Which importance score picks the best cubic operators

Example 1: beryllium difluoride, in 6-311G

Beryllium difluoride (BeF₂, SMILES F[Be]F, with its heavy atoms numbered from the left). Its nuclei are fixed at these points, in Å:
F1 0 0 1.37
Be 0 0 0
F3 0 0 −1.37
We keep 16 electrons in 36 localized RHF/6-311G orbitals, and freeze 6 core electrons. Filled in Hartree–Fock: 1 = sp(F1), 2 = px(F1), 3 = py(F1), 4 = σ(F1–Be), 5 = σ(Be–F3), 6 = sp(F3), 7 = px(F3), 8 = py(F3). Empty: 9 = s(Be), 10 = px(Be), 11 = py(Be), 12 = pz(Be). Outer (empty, and beyond the valence shells): 13–20 = s, s′, px, py, pz, px′, py′, pz′ on F1; 21–28 = s, s′, px, py, pz, px′, py′, pz′ on Be; 29–36 = s, s′, px, py, pz, px′, py′, pz′ on F3.

H is the Hamiltonian in these orbitals, defined by its integrals rounded to doubles, and E₀ is its lowest singlet energy, in this finite basis and not the continuum. Energies are in millihartree, measured from the Hartree–Fock energy, rounded to −213.70682 hartree. Hartree–Fock means the solution that our iterations reach, which need not be the lowest. Bounds are proved, rounding errors included, and other numbers are only computed. The bounds are rounded outwards, and the windows between them come from the printed numbers. A solve can stop short of its optimum, usually by under 0.1 millihartree, so two solves of the same program can differ slightly.

A lower bound L comes from a semidefinite program that writes H − L as a sum of squares, plus terms that vanish at this electron number and spin. The P, Q and G conditions supply the squares O†O in which O is a sum of terms a_p a_q (P), of terms a†_p a†_q (Q), or of terms a†_p a_q and a constant (G). The T2′ condition supplies (C + u)†(C + u) + (C + v)(C + v)†, whose three-body parts cancel. Here C is a sum of cubic terms a†_p a_q a_r, and u and v are sums of single annihilators. We use the doublet part of T2′, in which C has spin ½ and is a sum of terms E_pq a_r, where E_pq = a†_p↑ a_q↑ + a†_p↓ a_q↓. The dual program minimizes the energy over one- and two-electron density matrices that give the vanishing terms a zero mean and no allowed square a negative one. No real state need have these relaxed density matrices. A square's mean is a quadratic form in its coefficients, so each condition says that this form's matrix has no negative eigenvalue. To write it, we normal-order the terms with respect to Hartree–Fock, and count distinct products of spin-orbital operators as orthonormal.

An upper bound comes from a trial state, for which we try two or more choices of orbitals and starting point, suggested by a rough solve with T2′, and keep the most promising. Apart from the bound, we compute the state's second-order perturbation correction, from a random sample of its terms if there are too many to sum.

A selected-CI trial state of about 1 million determinants in natural orbitals gives E₀ ≤ −304.1, and second-order perturbation theory would lower its energy by 1.6. P, Q and G give E₀ ≥ −344.6, so the window between the bounds is 40.5 wide.

The whole T2′ matrix has rows for 36³ = 46656 index triples pqr. It gives E₀ ≥ −306.7, a window of 2.6. We now start from no triples, and add them in batches. In each round every score below proposes the remaining triples that it ranks highest, we solve with each proposal, and we keep the one that gains most. The batches' sizes are drawn at random, first as 2% to 4% of all triples and then as 45% to 90% of those that we have, and rounded to one figure. We stop once we have 97% of the whole matrix's gain, or when the next batch, before rounding, would take us past 70% of its triples. The triples pqr and prq go together, with the larger of their scores. We work out the scores with energies in hartree, and add 10⁻⁷ d_p d_q d_r to break ties. Here d_p is how far the trial state's occupation of p lies from Hartree–Fock's, and Γ_ps,qr = Σ_στ ⟨a†_pσ a†_sτ a_rτ a_qσ⟩ is the two-electron density matrix.
- least change: the least of d_p, d_q and d_r.
- median change: the median of d_p, d_q and d_r.
- product: d_p d_q d_r.
- occupied annihilators: how many of q and r are occupied in Hartree–Fock.
- integrals: the sum of (pq|sr)² over s ≠ r.
- relaxed Γ: the sum of Γ_ps,qr² over s in the present relaxed density matrices, for p and s different from q and r.
- eigenvectors: the squared coefficient of the triple in the ten lowest eigenvectors of the whole T2′ matrix at the present relaxed density matrices, each weighted by the size of its eigenvalue, and averaged over pqr and prq.

In order of the orbitals, d = 0.018, 0.024, 0.024, 0.015, 0.015, 0.018, 0.024, 0.024, 0.015, 0.021, 0.021, 0.010, 0.005, 0.000, 0.010, 0.010, 0.008, 0.004, 0.004, 0.003, 0.003, 0.000, 0.000, 0.000, 0.005, 0.000, 0.000, 0.001, 0.005, 0.000, 0.010, 0.010, 0.008, 0.004, 0.004, 0.003.

Before trying a change, we find the lowest and the fifth-lowest eigenvalue of the enlarged T2′ matrix at the present relaxed density matrices, in thousandths. A negative eigenvalue is a violation, and any above −0.05 is shown as 0. For each proposal we also give its two highest triples, and its commonest patterns. A pattern such as e†ff says that p is an empty valence orbital and q and r are filled, and o is outer.

Round 1, with a batch of at most 1000 triples.
score | highest triples | patterns | lowest eigenvalue | fifth
least change | (8,8,8) (7,8,8) | f†ff 51%, f†fe 26%, e†ff 13% | −2.0 | −0.9
median change | (8,8,8) (7,8,8) | f†fo 43%, o†ff 22%, f†ff 20% | −1.5 | 0
product | (8,8,8) (8,8,7) | f†ff 40%, f†fe 29%, e†ff 14% | −2.0 | −0.5
occupied annihilators | (8,8,8) (7,8,8) | f†ff 51%, o†ff 25%, e†ff 24% | −1.6 | −0.3
integrals | (30,30,30) (14,14,14) | o†oo 29%, f†fo 19%, o†eo 15% | −0.5 | −0.3
relaxed Γ | (10,8,7) (11,8,7) | f†eo 26%, f†oo 23%, o†ff 22% | −3.2 | −2.4
eigenvectors | (8,11,8) (3,11,3) | f†fo 22%, f†ff 20%, f†fe 18% | −3.6 | −2.7
Gains (here and below, from the unrounded bounds), largest first: relaxed Γ 6.0, eigenvectors 0.69, integrals 0.37, occupied annihilators 0.33, product 0.29, least change 0.24, median change 0.07.
The best proposal makes 1000 triples and gives E₀ ≥ −338.6, a window of 34.5.

Round 2, with a batch of at most 700 triples.
score | highest triples | patterns | lowest eigenvalue | fifth
least change | (8,8,8) (7,8,8) | f†ff 56%, f†fe 27% | −4.5 | −3.3
median change | (8,8,8) (7,8,8) | f†fo 45%, f†ff 23%, o†ff 20% | −2.8 | −2.4
product | (8,8,8) (8,8,7) | f†ff 45%, f†fe 29%, e†fe 11% | −4.3 | −2.9
occupied annihilators | (8,8,8) (7,8,8) | f†ff 72%, e†ff 15%, o†ff 13% | −3.6 | −2.6
integrals | (30,30,30) (14,14,14) | o†oo 29%, f†fo 24%, o†fo 15% | −3.2 | −1.7
relaxed Γ | (11,7,3) (10,7,3) | f†eo 27%, o†ff 25%, f†oo 21% | −2.0 | −1.3
eigenvectors | (3,11,3) (8,11,8) | f†ff 31%, f†fo 21%, f†fe 19% | −5.6 | −4.7
Gains, largest first: relaxed Γ 8.0, integrals 7.0, eigenvectors 5.4, occupied annihilators 4.2, least change 3.5, median change 2.8, product 2.6.
The best proposal makes 1700 triples and gives E₀ ≥ −330.6, a window of 26.5.

Round 3, with a batch of at most 1000 triples.
score | highest triples | patterns | lowest eigenvalue | fifth
least change | (8,8,8) (7,8,8) | f†ff 51%, f†fe 31% | −4.9 | −3.1
median change | (8,8,8) (7,8,8) | f†fo 45%, f†ff 26%, o†ff 15% | −3.8 | −2.7
product | (8,8,8) (8,8,7) | f†ff 45%, f†fe 33% | −4.9 | −3.1
occupied annihilators | (8,8,8) (7,8,8) | f†ff 51%, o†ff 42% | −3.5 | −2.4
integrals | (30,30,30) (14,14,14) | o†oo 32%, f†fo 21%, o†fo 15% | −3.1 | −2.2
relaxed Γ | (10,8,8) (11,2,2) | f†oo 32%, o†ff 23%, f†eo 14% | −1.3 | −0.6
eigenvectors | (2,10,2) (7,10,7) | f†ff 25%, f†fo 16%, f†fe 14% | −5.8 | −4.7
Gains, largest first: integrals 9.6, eigenvectors 7.1, least change 4.9, occupied annihilators 4.8, product 4.0, relaxed Γ 3.8, median change 3.3.
The best proposal makes 2700 triples and gives E₀ ≥ −321.0, a window of 16.9.

Round 4, with a batch of at most 2000 triples.
score | highest triples | patterns | lowest eigenvalue | fifth
least change | (7,8,8) (8,7,7) | f†ff 22%, f†fe 20%, f†fo 11% | −2.4 | −1.5
median change | (7,8,8) (2,8,8) | f†fo 34%, o†ff 13%, f†ff 11% | −1.5 | −0.9
product | (7,8,8) (8,7,7) | f†ff 22%, f†fo 22%, f†fe 19% | −2.4 | −1.5
occupied annihilators | (7,8,8) (8,7,7) | o†ff 57%, f†ff 22%, f†fe 13% | −1.4 | −1.0
integrals | (32,32,7) (12,28,12) | o†oo 26%, o†fo 16% | −1.2 | −0.8
relaxed Γ | (11,2,2) (10,3,3) | f†oo 36%, o†ff 24%, f†eo 11% | −1.2 | −1.0
eigenvectors | (4,7,4) (4,8,4) | o†fo 14%, f†ff 14%, e†fo 12% | −3.0 | −2.0
Gains, largest first: relaxed Γ 5.5, integrals 5.5, eigenvectors 5.5, occupied annihilators 4.1, least change 3.9, product 3.5, median change 2.7.
The best proposal makes 4700 triples and gives E₀ ≥ −315.5, a window of 11.4.

Round 5, with a batch of at most 2000 triples.
score | highest triples | patterns | lowest eigenvalue | fifth
least change | (3,8,8) (8,8,3) | f†ff 22%, f†fe 19%, f†fo 14% | −1.7 | −1.3
median change | (2,8,8) (3,8,8) | f†fo 33%, o†fe 11%, f†ff 10% | −1.1 | −0.7
product | (8,8,3) (3,8,8) | f†fo 22%, f†ff 22%, f†fe 18% | −1.6 | −1.3
occupied annihilators | (3,8,8) (8,8,3) | o†ff 34%, f†ff 22%, f†fe 17% | −1.4 | −1.0
integrals | (32,32,7) (12,28,12) | o†oo 31%, o†fo 14%, o†eo 12% | −0.9 | −0.7
relaxed Γ | (19,8,3) (34,7,2) | f†oo 32%, f†eo 13%, o†fo 12% | −0.9 | −0.8
eigenvectors | (4,7,4) (5,5,2) | o†fo 15%, f†ff 12%, o†fe 11% | −2.1 | −1.8
Gains, largest first: integrals 4.4, eigenvectors 4.2, relaxed Γ 3.4, least change 3.1, product 2.7, occupied annihilators 2.3, median change 1.7.
The best proposal makes 6700 triples and gives E₀ ≥ −311.0, a window of 6.9.

Round 6, with a batch of at most 6000 triples.
score | highest triples | patterns | lowest eigenvalue | fifth
least change | (3,8,8) (8,8,3) | o†fo 17%, f†fo 15% | −1.1 | −1.0
median change | (2,8,8) (3,8,8) | f†fo 41%, e†fo 11%, o†ff 11% | −1.0 | −0.8
product | (8,8,3) (3,8,8) | f†fo 24%, o†fo 11%, e†fo 11% | −1.2 | −1.0
occupied annihilators | (3,8,8) (8,8,3) | f†fo 27%, o†fo 21%, e†fo 13% | −1.2 | −1.0
integrals | (21,22,5) (22,21,5) | o†oo 22%, o†fo 20%, o†eo 17% | −0.8 | −0.7
relaxed Γ | (35,8,3) (18,7,2) | f†oo 26%, o†fo 13%, f†fo 11% | −1.1 | −0.7
eigenvectors | (8,8,2) (7,7,3) | o†fo 28%, o†eo 14%, e†fo 11% | −1.5 | −1.3
Gains, largest first: eigenvectors 3.2, relaxed Γ 3.2, integrals 3.1, least change 2.4, product 2.4, occupied annihilators 2.4, median change 1.9.
The best proposal makes 12700 triples and gives E₀ ≥ −307.8, a window of 3.7.

So 27% of the triples gain 36.8 of the possible 37.9, or 97%.

Example 2: silicon tetrafluoride with its Si–F5 bond stretched to 2.10 Å, in the valence orbitals of 6-31G

The definitions and methods carry over from above, with every symbol now referring to this example.

Silicon tetrafluoride (F₄Si, SMILES F[Si](F)(F)F, with its heavy atoms numbered from the left), with its Si–F5 bond stretched from 1.57 to 2.10 Å. Its nuclei are fixed at these points, in Å:
F1 0.738 −0.618 1.279
Si 0 −0.096 0
F3 −1.476 −0.618 0
F4 0.738 −0.618 −1.279
F5 0 2.004 0
We keep 32 electrons in 20 localized RHF/6-31G valence orbitals, freeze 18 core electrons and leave out everything beyond the span of the intrinsic atomic orbitals (built on a minimal ANO-RCC basis). Filled in Hartree–Fock: 1 = sp(F1), 2 = p(F1), 3 = p′(F1), 4 = σ(F1–Si), 5 = σ(Si–F3), 6 = σ(Si–F4), 7 = σ(Si–F5), 8 = sp(F3), 9 = pz(F3), 10 = p(F3), 11 = sp(F4), 12 = p(F4), 13 = p′(F4), 14 = s(F5), 15 = px(F5), 16 = pz(F5). Empty: 17 = sp(Si), 18 = px(Si), 19 = pz(Si), 20 = σ*(Si–F5).

Energies are in millihartree, measured from the Hartree–Fock energy, rounded to −686.64351 hartree.

A selected-CI trial state of about 1 million determinants in localized orbitals gives E₀ ≤ −81.06, and second-order perturbation theory would lower its energy by 0.02. P, Q and G give E₀ ≥ −90.68, so the window between the bounds is 9.62 wide.

The whole T2′ matrix has rows for 20³ = 8000 index triples pqr. It gives E₀ ≥ −81.41, a window of 0.35. We now start from no triples, and add them in batches.
- occupied indices: how many of p, q and r are occupied in Hartree–Fock.
- exchange: the exchange integral (pq|qp) times d_r.
- trial Γ: the sum of Γ_ps,qr² over s in the trial state, for p and s different from q and r.
- discrepancy: the sum over s of the squared difference between the present relaxed Γ_ps,qr and the trial state's.
- weighted eigenvectors: the triple's diagonal element in the whole T2′ matrix at the present relaxed density matrices, times its squared coefficient in the ten lowest eigenvectors, each weighted by the size of its eigenvalue, and averaged over pqr and prq.

In order of the orbitals, d = 0.002, 0.004, 0.005, 0.010, 0.010, 0.010, 0.050, 0.002, 0.004, 0.005, 0.002, 0.004, 0.005, 0.004, 0.003, 0.003, 0.027, 0.017, 0.017, 0.062.

A pattern such as e†ff says that p is an empty valence orbital and q and r are filled.

Round 1, with a batch of at most 300 triples.
score | highest triples | patterns | lowest eigenvalue | fifth
occupied indices | (7,7,7) (6,7,7) | f†ff 100% | 0 | 0
exchange | (8,20,8) (11,20,11) | f†fe 49%, f†ff 44% | −1.1 | −0.1
integrals | (14,20,14) (14,14,7) | f†ff 49%, f†fe 41% | −0.8 | −0.2
trial Γ | (20,7,7) (7,20,20) | f†ee 52%, e†ff 48% | −1.1 | 0
discrepancy | (16,20,16) (15,20,15) | f†ee 32%, e†ff 23%, f†fe 21% | −2.0 | 0
eigenvectors | (18,19,19) (19,18,18) | f†fe 51%, e†fe 20%, e†ee 19% | −2.2 | −0.7
weighted eigenvectors | (7,20,20) (20,7,7) | e†ff 50%, f†ee 20%, e†ee 15% | −3.8 | −1.4
Gains (here and below, from the unrounded bounds), largest first: weighted eigenvectors 0.91, eigenvectors 0.64, exchange 0.33, integrals 0.31, discrepancy 0.19, trial Γ 0.11, occupied indices 0.00.
The best proposal makes 299 triples and gives E₀ ≥ −89.77, a window of 8.71.

Round 2, with a batch of at most 100 triples.
score | highest triples | patterns | lowest eigenvalue | fifth
occupied indices | (6,7,7) (7,7,6) | f†ff 100% | −0.4 | −0.1
exchange | (8,20,8) (11,20,11) | f†fe 70%, f†ff 30% | −1.4 | −0.4
integrals | (14,20,14) (14,14,7) | f†fe 61%, f†ff 39% | −1.2 | −0.5
trial Γ | (18,15,7) (7,20,19) | f†ee 79%, e†ff 21% | −1.2 | −0.4
discrepancy | (14,20,14) (16,20,16) | f†fe 30%, e†fe 30%, f†ee 18% | −1.0 | −0.3
eigenvectors | (19,20,17) (18,20,17) | f†fe 60%, e†fe 24%, f†ff 12% | −1.3 | −0.5
weighted eigenvectors | (19,20,17) (18,20,17) | f†ee 35%, e†ff 24%, e†fe 18% | −1.3 | −0.6
Gains, largest first: eigenvectors 0.80, integrals 0.79, exchange 0.69, trial Γ 0.59, weighted eigenvectors 0.54, discrepancy 0.53, occupied indices 0.13.
The best proposal makes 399 triples and gives E₀ ≥ −88.97, a window of 7.91.

Round 3, with a batch of at most 200 triples.
score | highest triples | patterns | lowest eigenvalue | fifth
occupied indices | (6,7,7) (4,7,7) | f†ff 100% | −0.6 | −0.1
exchange | (8,20,8) (11,20,11) | f†ff 55%, f†fe 45% | −1.2 | −0.4
integrals | (14,20,14) (14,14,7) | f†ff 62%, f†fe 38% | −1.1 | −0.4
trial Γ | (18,15,7) (7,20,19) | f†ee 59%, e†ff 41% | −1.4 | −0.7
discrepancy | (16,20,16) (14,20,14) | f†ee 35%, e†ff 19%, f†fe 18% | −1.3 | −0.7
eigenvectors | (3,20,3) (13,20,13) | f†fe 58%, e†fe 26%, f†ff 13% | −1.6 | −0.6
weighted eigenvectors | (18,15,7) (20,7,2) | e†ff 43%, f†ee 28%, e†fe 19% | −1.9 | −0.8
Gains, largest first: trial Γ 1.3, integrals 1.3, weighted eigenvectors 1.2, exchange 1.1, discrepancy 1.1, eigenvectors 1.1, occupied indices 0.22.
The best proposal makes 598 triples and gives E₀ ≥ −87.65, a window of 6.59.

Round 4, with a batch of at most 400 triples.
score | highest triples | patterns | lowest eigenvalue | fifth
occupied indices | (6,7,7) (4,7,7) | f†ff 100% | −0.7 | −0.2
exchange | (8,20,8) (11,20,11) | f†ff 63%, f†fe 37% | −1.2 | −0.6
integrals | (14,20,14) (14,14,7) | f†ff 63%, f†fe 25%, e†fe 12% | −1.5 | −0.7
trial Γ | (18,7,2) (10,20,19) | e†ff 72%, f†ee 16% | −1.5 | −0.7
discrepancy | (14,20,14) (1,20,1) | f†fe 28%, f†ff 28%, e†ff 23% | −1.4 | −0.7
eigenvectors | (4,4,4) (6,6,6) | f†fe 60%, e†fe 24%, f†ff 12% | −1.9 | −1.1
weighted eigenvectors | (20,18,17) (20,19,18) | e†ff 46%, e†fe 27%, f†fe 14% | −2.2 | −1.0
Gains, largest first: integrals 2.6, eigenvectors 2.4, discrepancy 2.3, weighted eigenvectors 2.0, trial Γ 1.8, exchange 1.7, occupied indices 0.51.
The best proposal makes 997 triples and gives E₀ ≥ −85.07, a window of 4.01.

Round 5, with a batch of at most 700 triples.
score | highest triples | patterns | lowest eigenvalue | fifth
occupied indices | (6,7,7) (4,7,7) | f†ff 100% | −0.4 | −0.2
exchange | (8,8,6) (8,8,4) | f†ff 58%, f†fe 34% | −0.6 | −0.3
integrals | (13,13,5) (17,18,5) | f†ff 40%, f†fe 27%, e†fe 26% | −1.0 | −0.4
trial Γ | (18,7,2) (10,20,19) | e†ff 74%, f†ee 10% | −1.2 | −0.4
discrepancy | (20,20,14) (20,20,16) | e†ff 44%, f†ff 36%, f†ee 10% | −0.8 | −0.5
eigenvectors | (20,18,17) (19,18,17) | f†fe 68%, f†ff 16%, e†fe 14% | −1.1 | −0.5
weighted eigenvectors | (20,18,17) (20,19,17) | e†ff 46%, f†fe 22%, e†fe 19% | −1.6 | −0.7
Gains, largest first: weighted eigenvectors 2.3, trial Γ 1.9, integrals 1.4, discrepancy 1.4, eigenvectors 1.4, exchange 0.88, occupied indices 0.38.
The best proposal makes 1697 triples and gives E₀ ≥ −82.81, a window of 1.75.

Round 6, with a batch of at most 1000 triples.
score | highest triples | patterns | lowest eigenvalue | fifth
occupied indices | (10,7,7) (3,7,7) | f†ff 100% | −0.2 | −0.1
exchange | (8,8,6) (8,8,4) | f†ff 62%, f†fe 29% | −0.3 | −0.2
integrals | (13,13,5) (17,18,5) | f†ff 42%, f†fe 30%, e†fe 25% | −0.4 | −0.3
trial Γ | (10,19,18) (7,20,15) | e†ff 44%, f†fe 26%, e†fe 16% | −0.4 | −0.2
discrepancy | (15,20,19) (9,18,17) | e†ff 38%, f†ff 30%, f†fe 23% | −0.3 | −0.2
eigenvectors | (7,19,16) (7,19,5) | f†fe 62%, f†ff 35% | −0.4 | −0.3
weighted eigenvectors | (16,20,20) (15,20,20) | f†fe 45%, e†ff 24%, f†ff 17% | −0.5 | −0.4
Gains, largest first: weighted eigenvectors 0.93, trial Γ 0.84, discrepancy 0.78, integrals 0.67, eigenvectors 0.61, exchange 0.51, occupied indices 0.24.
The best proposal makes 2696 triples and gives E₀ ≥ −81.88, a window of 0.82.

Round 7, with a batch of at most 1000 triples.
score | highest triples | patterns | lowest eigenvalue | fifth
occupied indices | (9,7,7) (4,7,6) | f†ff 100% | −0.1 | 0
exchange | (8,8,6) (8,8,4) | f†ff 81%, f†fe 15% | −0.1 | −0.1
integrals | (17,18,5) (9,19,8) | f†ff 56%, f†fe 28%, e†fe 15% | −0.1 | −0.1
trial Γ | (18,17,15) (19,17,16) | f†fe 36%, f†ff 30%, e†ff 21% | −0.1 | 0
discrepancy | (15,19,17) (16,18,17) | f†ff 40%, f†fe 35%, e†ff 22% | −0.1 | −0.1
eigenvectors | (7,17,15) (15,7,5) | f†fe 61%, f†ff 38% | −0.1 | −0.1
weighted eigenvectors | (7,17,15) (12,18,11) | f†fe 51%, f†ff 31%, e†ff 14% | −0.2 | −0.1
Gains, largest first: weighted eigenvectors 0.28, trial Γ 0.26, discrepancy 0.25, integrals 0.22, eigenvectors 0.21, exchange 0.15, occupied indices 0.08.
The best proposal makes 3695 triples and gives E₀ ≥ −81.60, a window of 0.54.

So 46% of the triples gain 9.08 of the possible 9.27, or 98%.

Example 3: boron trifluoride with its B–F4 bond stretched to 1.70 Å, in the valence orbitals of 6-31G

The definitions and methods carry over from above, with every symbol now referring to this example.

Boron trifluoride (BF₃, SMILES FB(F)F, with its heavy atoms numbered from the left), with its B–F4 bond stretched from 1.30 to 1.70 Å. Its nuclei are fixed at these points, in Å:
F1 0 1.126 −0.763
B 0 0 −0.112
F3 0 −1.126 −0.763
F4 0 0 1.588
We keep 24 electrons in 16 localized RHF/6-31G valence orbitals, freeze 8 core electrons and leave out everything beyond the span of the intrinsic atomic orbitals (built on a minimal ANO-RCC basis). Filled in Hartree–Fock: 1 = sp(F1), 2 = px(F1), 3 = p(F1), 4 = σ(F1–B), 5 = σ(B–F3), 6 = σ(B–F4), 7 = sp(F3), 8 = px(F3), 9 = p(F3), 10 = s(F4), 11 = px(F4), 12 = py(F4). Empty: 13 = σ*(F1–B), 14 = px(B), 15 = σ*(B–F3), 16 = σ*(B–F4).

Energies are in millihartree, measured from the Hartree–Fock energy, rounded to −323.02229 hartree.

A selected-CI trial state of about 100,000 determinants in natural orbitals gives E₀ ≤ −93.37, and second-order perturbation theory would lower its energy by 0.01. P, Q and G give E₀ ≥ −105.45, so the window between the bounds is 12.08 wide.

The whole T2′ matrix has rows for 16³ = 4096 index triples pqr. It gives E₀ ≥ −93.85, a window of 0.48. We now start from no triples, and add them in batches.
- product: d_p d_q d_r.
- occupied annihilators: how many of q and r are occupied in Hartree–Fock.
- amplitudes: the sum over s of the squared first-order amplitude (pq|sr)/(|f_p − f_q| + |f_s − f_r|), with f the diagonal of the spin-averaged Fock matrix, when q and r are occupied and p and s empty or the reverse.
- relaxed Γ: the sum of Γ_ps,qr² over s in the present relaxed density matrices, for p and s different from q and r.
- discrepancy: the sum over s of the squared difference between the present relaxed Γ_ps,qr and the trial state's.
- weighted eigenvectors: the triple's diagonal element in the whole T2′ matrix at the present relaxed density matrices, times its squared coefficient in the ten lowest eigenvectors, each weighted by the size of its eigenvalue, and averaged over pqr and prq.
- random: a random number.

In order of the orbitals, d = 0.003, 0.012, 0.006, 0.012, 0.012, 0.038, 0.003, 0.012, 0.006, 0.004, 0.009, 0.003, 0.019, 0.033, 0.019, 0.048.

A pattern such as e†ff says that p is an empty valence orbital and q and r are filled.

Round 1, with a batch of at most 100 triples.
score | highest triples | patterns | lowest eigenvalue | fifth
product | (16,16,16) (6,16,16) | e†fe 32%, e†ee 26%, f†fe 16% | −0.2 | 0
occupied annihilators | (16,6,6) (6,6,6) | e†ff 70%, f†ff 30% | 0 | 0
amplitudes | (16,6,6) (6,16,16) | f†ee 55%, e†ff 45% | −0.2 | 0
relaxed Γ | (6,16,16) (16,6,6) | f†ee 59%, e†ff 41% | −0.2 | 0
discrepancy | (6,14,14) (1,14,1) | f†ee 35%, f†fe 22%, e†fe 22% | 0 | 0
weighted eigenvectors | (16,6,6) (6,16,16) | e†ff 38%, f†ee 22%, e†ee 19% | −2.3 | 0
random | (6,15,10) (15,3,1) | f†ff 41%, f†fe 28%, e†ff 18% | 0 | 0
Gains (here and below, from the unrounded bounds), largest first: weighted eigenvectors 0.11, relaxed Γ 0.06, amplitudes 0.04, product 0.00, occupied annihilators 0.00, discrepancy 0.00, random 0.00.
The best proposal makes 100 triples and gives E₀ ≥ −105.34, a window of 11.97.

Round 2, with a batch of at most 50 triples.
score | highest triples | patterns | lowest eigenvalue | fifth
product | (14,14,14) (6,16,15) | e†fe 41%, e†ee 27%, f†ee 24% | −1.0 | −0.1
occupied annihilators | (16,8,6) (16,6,2) | e†ff 58%, f†ff 42% | −0.4 | 0
amplitudes | (2,14,14) (8,14,14) | f†ee 66%, e†ff 34% | −1.1 | −0.2
relaxed Γ | (5,15,14) (4,14,13) | f†ee 60%, e†ff 40% | −1.6 | 0
discrepancy | (1,14,1) (7,14,7) | f†fe 36%, f†ee 36%, e†fe 20% | −1.9 | 0
weighted eigenvectors | (6,16,15) (6,16,13) | f†ee 32%, e†ff 24%, e†fe 16% | −2.0 | −0.7
random | (3,12,6) (1,4,1) | f†ff 40%, f†fe 24%, e†ff 16% | −0.6 | 0
Gains, largest first: weighted eigenvectors 0.58, relaxed Γ 0.33, amplitudes 0.31, discrepancy 0.28, product 0.10, random 0.07, occupied annihilators 0.03.
The best proposal makes 150 triples and gives E₀ ≥ −104.76, a window of 11.39.

Round 3, with a batch of at most 80 triples.
score | highest triples | patterns | lowest eigenvalue | fifth
product | (14,14,14) (15,16,6) | e†fe 42%, e†ee 22%, f†fe 15% | −0.7 | −0.2
occupied annihilators | (16,8,6) (16,6,2) | e†ff 63%, f†ff 37% | −0.6 | −0.1
amplitudes | (2,14,14) (8,14,14) | f†ee 60%, e†ff 40% | −1.6 | −0.9
relaxed Γ | (4,14,13) (5,15,14) | f†ee 52%, e†ff 48% | −1.4 | −0.8
discrepancy | (10,14,10) (1,14,1) | f†fe 28%, e†fe 28%, f†ee 25% | −1.1 | −0.6
weighted eigenvectors | (2,14,14) (8,14,14) | e†ff 42%, f†ee 38%, e†ee 15% | −2.0 | −1.0
random | (13,12,6) (11,14,12) | f†ff 36%, f†fe 32%, e†ff 19% | −0.5 | −0.1
Gains, largest first: weighted eigenvectors 1.7, amplitudes 1.3, relaxed Γ 1.1, discrepancy 0.46, occupied annihilators 0.21, product 0.18, random 0.16.
The best proposal makes 229 triples and gives E₀ ≥ −103.11, a window of 9.74.

Round 4, with a batch of at most 200 triples.
score | highest triples | patterns | lowest eigenvalue | fifth
product | (14,14,14) (15,16,6) | e†fe 46%, f†fe 21%, e†ee 12% | −0.9 | −0.4
occupied annihilators | (16,8,6) (16,6,2) | f†ff 52%, e†ff 48% | −0.8 | −0.3
amplitudes | (14,11,11) (3,16,14) | e†ff 58%, f†ee 42% | −1.8 | −1.1
relaxed Γ | (3,16,14) (9,16,14) | e†ff 62%, f†ee 37% | −1.7 | −1.0
discrepancy | (5,15,13) (4,15,13) | f†fe 34%, e†ff 19%, f†ff 18% | −2.1 | −1.2
weighted eigenvectors | (8,14,8) (2,14,2) | e†ff 30%, f†ee 23%, e†fe 20% | −1.9 | −1.2
random | (16,16,7) (5,2,1) | f†ff 42%, f†fe 28%, e†ff 13% | −0.6 | −0.3
Gains, largest first: discrepancy 2.7, amplitudes 2.4, weighted eigenvectors 2.3, relaxed Γ 2.2, occupied annihilators 0.59, product 0.55, random 0.50.
The best proposal makes 429 triples and gives E₀ ≥ −100.41, a window of 7.04.

Round 5, with a batch of at most 300 triples.
score | highest triples | patterns | lowest eigenvalue | fifth
product | (14,14,14) (15,16,6) | e†fe 42%, f†fe 31% | −1.2 | −0.6
occupied annihilators | (5,6,6) (4,6,6) | f†ff 52%, e†ff 48% | −0.8 | −0.3
amplitudes | (14,11,11) (16,3,2) | e†ff 75%, f†ee 25% | −1.3 | −0.9
relaxed Γ | (16,9,8) (9,14,13) | e†ff 67%, f†ee 24% | −1.6 | −1.0
discrepancy | (13,8,2) (2,15,13) | f†ff 34%, e†ff 28%, f†fe 20% | −1.7 | −0.9
weighted eigenvectors | (15,16,14) (14,14,14) | e†ff 30%, e†fe 27%, f†fe 16% | −1.8 | −1.3
random | (8,14,11) (15,16,3) | f†ff 42%, f†fe 31%, e†fe 16% | −0.7 | −0.3
Gains, largest first: discrepancy 3.1, weighted eigenvectors 2.9, relaxed Γ 2.7, amplitudes 2.2, product 0.90, random 0.75, occupied annihilators 0.67.
The best proposal makes 729 triples and gives E₀ ≥ −97.36, a window of 3.99.

Round 6, with a batch of at most 600 triples.
score | highest triples | patterns | lowest eigenvalue | fifth
product | (14,14,14) (15,16,6) | e†fe 35%, f†fe 32%, f†ff 14% | −1.5 | −0.9
occupied annihilators | (5,6,6) (4,6,6) | f†ff 66%, e†ff 34% | −0.6 | −0.3
amplitudes | (14,11,11) (14,1,1) | e†ff 61%, e†fe 13%, f†fe 12% | −1.4 | −0.7
relaxed Γ | (15,8,7) (13,2,1) | e†ff 50%, f†fe 20%, e†fe 17% | −1.1 | −0.9
discrepancy | (2,16,13) (8,16,15) | e†ff 33%, f†ff 21%, e†fe 20% | −1.2 | −0.8
weighted eigenvectors | (14,14,14) (15,13,13) | f†fe 31%, e†fe 25%, e†ff 22% | −1.9 | −1.3
random | (16,7,3) (11,8,3) | f†ff 49%, f†fe 30% | −0.7 | −0.4
Gains, largest first: weighted eigenvectors 2.4, relaxed Γ 2.0, discrepancy 1.9, amplitudes 1.8, product 1.7, random 0.87, occupied annihilators 0.67.
The best proposal makes 1329 triples and gives E₀ ≥ −94.96, a window of 1.59.

Round 7, with a batch of at most 900 triples.
score | highest triples | patterns | lowest eigenvalue | fifth
product | (8,16,6) (2,16,6) | f†fe 43%, f†ff 29%, e†fe 18% | −0.4 | −0.2
occupied annihilators | (8,6,6) (2,6,6) | f†ff 80%, e†ff 20% | −0.4 | −0.1
amplitudes | (12,15,14) (12,14,13) | f†fe 36%, e†ff 26%, f†ff 18% | −0.5 | −0.2
relaxed Γ | (12,14,13) (12,15,14) | f†fe 38%, e†ff 24%, f†ff 23% | −0.4 | −0.2
discrepancy | (14,11,1) (14,11,7) | f†ff 33%, f†fe 32%, e†ff 22% | −0.4 | −0.3
weighted eigenvectors | (6,16,1) (6,16,7) | f†fe 39%, f†ff 29%, e†ff 17% | −0.5 | −0.3
random | (16,10,1) (12,14,9) | f†ff 56%, f†fe 30% | −0.3 | −0.2
Gains, largest first: weighted eigenvectors 0.89, discrepancy 0.82, relaxed Γ 0.79, amplitudes 0.70, product 0.61, occupied annihilators 0.49, random 0.49.
The best proposal makes 2228 triples and gives E₀ ≥ −94.07, a window of 0.70.

So 54% of the triples gain 11.38 of the possible 11.60, or 98%.